Bottom of the lowest band, from local energies, in a body-centred tetragonal lattice with space group I4₁md

A particle in the infinite continuum has H = −∇² + V, where

V = −3 C₁ + 2.5 C₂
C₁ = cos x cos z − cos y sin z
C₂ = cos 2x cos y cos z + cos x cos 2y sin z

The coordinates are the phases bᵢ·r of the conventional cell's reciprocal basis, so ∇² = ∂x² + ∂y² + 1.5∂z², with energies in units of ħ²b₁²/2m. Reciprocal vectors G = (h, j, l) have integer entries with h + j + l even, and |G|² = h² + j² + 1.5l². Bound the least energy E₀, which is measured from V's mean.

Bounds are rounded outwards (lower ones down, upper ones up). Percentages come from the printed numbers.

Term by term V ≥ −(3×2 + 2.5×2) = −11, and subdividing the cell proves V ≥ v = −5.53. To improve on E₀ ≥ −5.53, write H = (∇ + ∇S)†·(∇ + ∇S) + ε, with S real and periodic. Here ε = V + ∇²S − |∇S|² is the local energy of exp(−S). The first term is nonnegative and annihilates exp(−S), so min ε ≤ E₀ ≤ max ε (Barta).

Build S from C₁ and C₂. Each symmetrized wave C below has −∇²C = tC, so its coefficient in ∇Cᵢ·∇Cⱼ is that in CᵢCⱼ times (tᵢ + tⱼ − t)/2.

wave | t | size at most
C₁ | 2.5 | 2
C₂ | 6.5 | 2
C₃ = cos 2x + cos 2y | 4 | 2
C₄ = cos x cos y cos 2z | 8 | 1
C₅ = cos x cos y sin 2z | 8 | 1
C₆ = cos 3x cos y − cos x cos 3y | 10 | 2
C₇ = cos 2x cos 2z − cos 2y cos 2z | 10 | 2
C₈ = cos 2x sin 2z − cos 2y sin 2z | 10 | 2
C₉ = cos 4x + cos 4y | 16 | 2
C₁₀ = cos 3x cos y cos 2z + cos x cos 3y cos 2z | 16 | 2
C₁₁ = cos 3x cos y sin 2z + cos x cos 3y sin 2z | 16 | 2
C₁₂ = cos 4x cos 2y + cos 2x cos 4y | 20 | 2
C₁₃ = cos 4x cos 2z − cos 4y cos 2z | 22 | 2
C₁₄ = cos 3x cos 3y sin 2z | 24 | 1
C₁₅ = cos 4x cos 2y cos 2z − cos 2x cos 4y cos 2z | 26 | 2

C₁² = 1/2 + (1/4) C₃ − C₅ + (1/4) C₇, so |∇C₁|² = 5/4 + (1/8) C₃ + (3/2) C₅ − (5/8) C₇
C₁C₂ = (1/2) C₄ + (1/4) C₆ − (1/4) C₈ + (1/4) C₁₀, so ∇C₁·∇C₂ = (1/4) C₄ − (1/8) C₆ + (1/8) C₈ − (7/8) C₁₀
C₂² = 1/4 + (1/8) C₃ + (1/4) C₅ − (1/8) C₇ + (1/8) C₉ + (1/4) C₁₁ + (1/8) C₁₂ + (1/8) C₁₃ + (1/4) C₁₄ + (1/8) C₁₅, so |∇C₂|² = 13/8 + (9/16) C₃ + (5/8) C₅ − (3/16) C₇ − (3/16) C₉ − (3/8) C₁₁ − (7/16) C₁₂ − (9/16) C₁₃ − (11/8) C₁₄ − (13/16) C₁₅

For S = s₁C₁ + s₂C₂, ε has mean −1.25 s₁² − 1.625 s₂², and its terms include C₁ times −3 − 2.5 s₁ and C₂ times 2.5 − 6.5 s₂.

The coefficients −1.2 and 5/13 would make ∇²S cancel V. Tuned for a term-by-term estimate, S = −0.36 C₁ + 0.38 C₂ gives
ε = −0.39665 − 2.1 C₁ + 0.03 C₂ − 0.097425 C₃ + 0.0684 C₄ − 0.28465 C₅ − 0.0342 C₆ + 0.108075 C₇ + 0.0342 C₈ + 0.027075 C₉ − 0.2394 C₁₀ + 0.05415 C₁₁ + 0.063175 C₁₂ + 0.081225 C₁₃ + 0.19855 C₁₄ + 0.117325 C₁₅.
The waves add up to at most 6.525 in size, so E₀ ≥ −6.93, which is no better than v.

Tuned for the true minimum, S = −0.61 C₁ + 0.3 C₂ gives
ε = −0.611375 − 1.475 C₁ + 0.55 C₂ − 0.0971375 C₃ + 0.0915 C₄ − 0.6144 C₅ − 0.04575 C₆ + 0.2494375 C₇ + 0.04575 C₈ + 0.016875 C₉ − 0.32025 C₁₀ + 0.03375 C₁₁ + 0.039375 C₁₂ + 0.050625 C₁₃ + 0.12375 C₁₄ + 0.073125 C₁₅.
Subdivision proves −2.44 ≤ ε ≤ 2.3 everywhere.

Since min ε is concave in S, it can be maximized numerically, and then proved by subdivision. The listed waves join S in order of their terms' sizes in the last ε above. The shortfall is measured from the upper end of −1.582 ≤ E₀ ≤ −1.581, which Ritz's method and a Schur complement give in 596 fully symmetric functions (the ground state is positive, so it has that symmetry).

waves in S | rounded coefficients of C₁, C₂ | E₀ ≥ | relative shortfall | time
C₁ and C₂ | −0.61, 0.30 | −2.431 | 54% | 0.2 s
+ C₅, C₁₀ | −0.78, 0.27 | −2.321 | 47% | 0.8 s
+ C₃, C₇, C₁₅ | −0.77, 0.34 | −1.987 | 26% | 5.3 s
+ C₄, C₆, C₈, C₉, C₁₁, C₁₂, C₁₃, C₁₄ | −0.83, 0.34 | −1.805 | 14% | 0.97 s
+ 15 more from the previous row's ε | −0.89, 0.36 | −1.723 | 9.0% | 1.1 s

Add one wave to C₁ and C₂ and optimize again, for six of the 13 others. C₃ with a rounded coefficient of −0.057 gives E₀ ≥ −2.325 (removing 12% of the shortfall), C₅ with −0.064 gives −2.324 (13%), C₇ with 0.017 gives −2.313 (14%) and C₁₅ with 0.0051 gives −2.312 (14%). C₁₀ and C₁₄ each remove little or nothing.

Second-order perturbation theory gives −3²×(1/2)/2.5 − 2.5²×(1/4)/6.5 ≈ −2.040, which is provably too low, by about 29% of |E₀|.